One electron on the bare nuclei of C₂H₅NO₂ (SMILES CNC(=O)O)

The 10 nuclei of C₂H₅NO₂ are fixed by this idealized Z-matrix, in bohr and degrees:
C1
N2 C1 2.7
C3 N2 2.55 C1 123
O4 C3 2.3 N2 129 C1 −5
O5 C3 2.55 N2 110 C1 175
H6 C1 2.05 N2 109 C3 155
H7 C1 2.05 N2 111 C3 30
H8 C1 2.05 N2 108 C3 −90
H9 N2 1.9 C1 121 H6 −40
H10 O5 1.85 C3 103 N2 180
One nonrelativistic electron in ℝ³ has H = −½Δ − Σ Zᵢ/rᵢ in atomic units. We enclose the deepest levels of this ion, C₂H₅NO₂³⁹⁺.

Bounds are rounded outwards (lower ones down, upper ones up). Percentages come from the printed numbers.

Near a nucleus Z, the other 9 attract by Φ + U₁ + U₂ + …, where the multipole Uₗ has the angular mean square (Mₗrˡ)²/(2l+1), so M₁ is the field. Its 1s level should be near e = −Z²/2 − Φ. Distances are shown rounded, but all sums use them unrounded.
C1: Φ = 7/2.7 + 6/4.61 + 8/5.49 + 8/6.75 + 3×1/2.05 + 1/4.02 + 1/8.06 ≈ 8.370, so e ≈ −26.370. The fields, 0.96 from N2, 0.28 from C3, 0.27 from O4, 0.24 from H6 and 5 more, combine to M₁ = 1.42; M₂ = 0.335 and M₃ = 0.237.
N2: Φ = 6/2.7 + 6/2.55 + 8/4.38 + 8/4.18 + 1/3.89 + 1/3.93 + 1/3.86 + 1/1.9 + 1/5.69 ≈ 9.790, so e ≈ −34.290. The fields, 0.92 from C3, 0.82 from C1, 0.46 from O5, 0.42 from O4 and 5 more, combine to M₁ = 1.16; M₂ = 0.597 and M₃ = 0.270.
C3: Φ = 6/4.61 + 7/2.55 + 8/2.3 + 8/2.55 + 1/6.20 + 1/4.94 + 1/5.54 + 1/3.76 + 1/3.47 ≈ 11.759, so e ≈ −29.759. The fields, 1.5 from O4, 1.2 from O5, 1.1 from N2, 0.28 from C1 and 5 more, combine to M₁ = 0.132; M₂ = 0.870 and M₃ = 0.501.
O4: Φ = 6/5.49 + 7/4.38 + 6/2.3 + 8/4.22 + 1/7.34 + 1/4.97 + 1/6.27 + 1/5.93 + 1/4.15 ≈ 8.101, so e ≈ −40.101. The fields, 1.1 from C3, 0.45 from O5, 0.37 from N2, 0.20 from C1 and 5 more, combine to M₁ = 2.05; M₂ = 0.618 and M₃ = 0.227.
O5: Φ = 6/6.75 + 7/4.18 + 6/2.55 + 8/4.22 + 1/8.03 + 1/7.39 + 1/7.57 + 1/4.27 + 1/1.85 ≈ 7.978, so e ≈ −39.978. The fields, 0.92 from C3, 0.45 from O4, 0.40 from N2, 0.29 from H10 and 5 more, combine to M₁ = 1.78; M₂ = 0.480 and M₃ = 0.196.

Cutting space into disjoint balls and their exterior, with Neumann conditions, lowers every level. For a nucleus alone in a ball of radius d, the slopes of hydrogen's regular s and p solutions at Zd give floors, in units of Z²: O (d = 0.9) has its first two levels above −0.501×64 and −0.167×64; N (d = 0.8) has its first two levels above −0.503×49 and −0.181×49; C (d = 0.8) has its first two levels above −0.509×36 and −0.193×36; H (d = 0.5) has no level under −3.056. In C3's ball the others attract by at most Σ Z/(distance − 0.8) ≈ 6/3.81 + 7/1.75 + 8/1.5 + 8/1.75 + 1/5.40 + 1/4.14 + 1/4.74 + 1/2.96 + 1/2.67, which rounds up to 16.9. The exterior's potential is harmonic, so it is lowest on some ball's surface. For each ball, here are that attraction, the floors under its first two levels, and the floor under the potential on its surface.
ball | others | first | second | surface
C1 | 11.2 | −29.6 | −18.2 | −18.7
N2 | 13.3 | −38.0 | −22.2 | −22.1
C3 | 16.9 | −35.3 | −23.9 | −24.4
O4 | 11.2 | −43.3 | −21.9 | −20.1
O5 | 11.0 | −43.1 | −21.7 | −19.9
H9 (the worst H) | 13.0 | −16.1 | – | −15.0
So at most 5 levels lie under ρ = −24.4, set by C3's surface, and the ground energy is at least −43.3, against −800 for the united atom.

With that count, Temple's lower bound lies about σ²/(−24.4 − e) under the energy of a trial function with variance σ². A plain 1s has σ² ≈ M₁²/Z² + 9M₂²/2Z⁴ + 45M₃²/Z⁶. The factor 1 + Σ Uₗ(1/(lZ²) + r/((l+1)Z)), over l ≤ L, cancels those multipoles and gains about 9M₁²/4Z⁴ + 15M₂²/2Z⁶ + 525M₃²/8Z⁸.
C1: σ² ≈ 1.42²/36 + 0.335²/288 + 0.237²/1037 ≈ 0.056, and with every remainder bounded it is at most 0.058, costing 0.058/1.97 = 0.029. Polarizing gains 0.0035 + 1.8×10⁻⁵ + 2.2×10⁻⁶, and leaves σ² ≤ 0.00088, 0.00022, 0.00014 for L = 1, 2, 3.
N2: σ² ≈ 1.16²/49 + 0.597²/534 + 0.270²/2614 ≈ 0.028, and with every remainder bounded it is at most 0.029, costing 0.029/9.89 = 0.0029. Polarizing gains 0.0013 + 2.3×10⁻⁵ + 8.3×10⁻⁷, and leaves σ² ≤ 0.00078, 5.3×10⁻⁵, 1.8×10⁻⁵ for L = 1, 2, 3.
C3: σ² ≈ 0.132²/36 + 0.870²/288 + 0.501²/1037 ≈ 0.0034, and with every remainder bounded it is at most 0.0036, costing 0.0036/5.36 = 0.00067. Polarizing gains 3.0×10⁻⁵ + 0.00012 + 9.8×10⁻⁶, and leaves σ² ≤ 0.0031, 0.00033, 3.4×10⁻⁵ for L = 1, 2, 3.
O4: σ² ≈ 2.05²/64 + 0.618²/910 + 0.227²/5825 ≈ 0.066, and with every remainder bounded it is at most 0.067, costing 0.067/15.7 = 0.0043. Polarizing gains 0.0023 + 1.1×10⁻⁵ + 2.0×10⁻⁷, and leaves σ² ≤ 0.00065, 5.7×10⁻⁵, 4.4×10⁻⁵ for L = 1, 2, 3.
O5: σ² ≈ 1.78²/64 + 0.480²/910 + 0.196²/5825 ≈ 0.050, and with every remainder bounded it is at most 0.050, costing 0.050/15.6 = 0.0032. Polarizing gains 0.0017 + 6.6×10⁻⁶ + 1.5×10⁻⁷, and leaves σ² ≤ 0.00038, 3.4×10⁻⁵, 2.5×10⁻⁵ for L = 1, 2, 3.

Lehmann's method treats the 5 functions together: if (H−λ)(H−ρ) is negative on the span of m of them, m levels lie between λ and ρ. Terms between sites are bounded by Cauchy–Schwarz. This and Ritz's upper bounds take 0.6 s of interval arithmetic. The table has each level's enclosure without polarization, its widths before rounding as L grows, and the best enclosure.
level | near | L=0 | widths at L=1, 2, 3 | best | width/Φ
1 | O4 | [−40.1050, −40.1007] | 4×10⁻⁵, 3×10⁻⁶, 2×10⁻⁶ | [−40.103043, −40.103040] | 4×10⁻⁵%
2 | O5 | [−39.9809, −39.9776] | 2×10⁻⁵, 2×10⁻⁶, 1×10⁻⁶ | [−39.979441, −39.979439] | 3×10⁻⁵%
3 | N2 | [−34.2927, −34.2898] | 8×10⁻⁵, 5×10⁻⁶, 2×10⁻⁶ | [−34.291099, −34.291096] | 3×10⁻⁵%
4 | C3 | [−29.75995, −29.75928] | 0.0006, 6×10⁻⁵, 8×10⁻⁶ | [−29.759456, −29.759447] | 8×10⁻⁵%
5 | C1 | [−26.400, −26.370] | 0.0004, 0.0001, 6×10⁻⁵ | [−26.37386, −26.37379] | 0.0008%

The O levels spread over at least 0.123, from O4 up to O5. The C levels spread over at least 3.38, from C3 up to C1. To more digits C1's e is in [−26.3702391, −26.3702390], so level 5 lies between 0.00355 and 0.00363 below it. The balls' −43.3 was 8.0% too low.